Ground-state energy of a 1:1 mixture of point ions with Z = 1 and 3 in 2 dimensions

Classical point ions of the species P and Q, with charges Z = 1 and 3, fill a plane in the proportions 1:1. The pair energy is Z_i Z_j/r. A rigid background of charge density −1 neutralizes them, so a formula unit takes the area 4. Bound E₀, the infimum of the energy per formula unit PQ over all periodic arrangements, with any cell.

Bounds are rounded outwards (lower ones down, upper ones up). Gaps and other differences come from the printed bounds.

Write 1/r = ∫ exp(−τr²) dτ/√(πτ). Each Gaussian is nonnegative and so is its transform, so it contributes at least the larger of 0 and ½[4π/τ − 10], from the mean density and ΣZ² = 10, before the background removes the first term. They cross at τ = (2/5)π. Integrating gives Onsager's smearing bound, E₀ ≥ −2 × 10 × √(2/5) ≥ −12.650.

Neutral crystals can coexist as thick slabs, and their energies add. The table gives Ewald energies per particle. It has the pure crystals and the best compounds tried (overall or for this composition), whose free parameters are tuned within a range.
formula | structure type | if unmixed | change | value, at most
P | triangular | – | – | −1.960515
Q | triangular | – | – | −10.187138
PQ | checkerboard | −6.073827 | −0.013 | −6.086988
PQ | alternating rows (b/a = 1.3) | −6.073827 | −0.00028 | −6.074107
PQ | honeycomb | −6.073827 | 0.096 | −5.977687
PQ₂ | double rows (b/a = 3.83) | −7.444930 | −0.0080 | −7.452925
P₂Q | double rows (b/a = 2.7) | −4.702723 | −0.019 | −4.721784
P₂Q | centred honeycomb | −4.702723 | −0.0097 | −4.712446
P₄Q | squares in squares | −3.605840 | −0.015 | −3.620884
The lowest combination with the right composition is (1/2) Q + (1/2) P₂Q, with E ≤ −12.1762. Here P₂Q is c2mm with a = 1.923 and b/a = 2.703, P at (0, 0.295), Q at (0, 0).

More generally, replace each pair energy by a smooth h_ij(r) that is no larger. If the matrix of Fourier transforms ĥ_ij(k) is positive semidefinite, the sum of h over all pairs and self-pairs is a sum of squares over k, so keeping k = 0 alone gives E₀ ≥ [Σ n_i n_j ∫(h_ij − v_ij)/4 − Σ n_i h_ii(0)]/2, where n = 1, 1 and v_ij is the true pair energy. A semidefinite program takes h_ij as a Gaussian-smoothed pair energy plus a polynomial in r² times a Gaussian, and interval arithmetic verifies it. Its dual is the relaxed optimum, a set of neighbour shells (uncertified, and counted only above 0.02 neighbours) that no crystal need have. The table has the nearest shell of each kind of pair. Gaps are relative to the size of the upper bound.
method | P around P | Q around P | Q around Q | lower bound | gap | seconds (per Gaussian width)
Gaussians | – | – | – | −12.650 | 3.9% | –
degree 3 | 0.75 at 1.16 | 4.46 at 1.50 | 3.56 at 1.90 | −12.2080 | 0.26% | 0.4
degree 7 | 0.56 at 1.13 | 4.26 at 1.48 | 3.06 at 1.86 | −12.1925 | 0.13% | 0.4
degree 15 | 0.49 at 1.14 | 4.28 at 1.48 | 2.95 at 1.85 | −12.1910 | 0.12% | 0.8
degree 25 | 0.48 at 1.14 | 4.28 at 1.47 | 2.94 at 1.85 | −12.1910 | 0.12% | 2.2
So −12.1910 ≤ E₀ ≤ −12.1762. For comparison, Q has 6 Q around Q at 1.86; P₂Q has 2 P around P at 1.07, 2 Q around P at 1.44 and 2 Q around Q at 1.92.

Do the species mix? For one species with Z = 1 at density 1, the same method proves an energy ε of at least −1.9605158 per particle. By scaling, a fully separated state, whatever its crystals, has E ≥ Σ n Z^(3/2) ε ≥ −12.1477, and the pure crystals above give E ≤ −12.1476. The combination above is lower, so mixing saves between 0.0285 and 0.0434 per formula unit.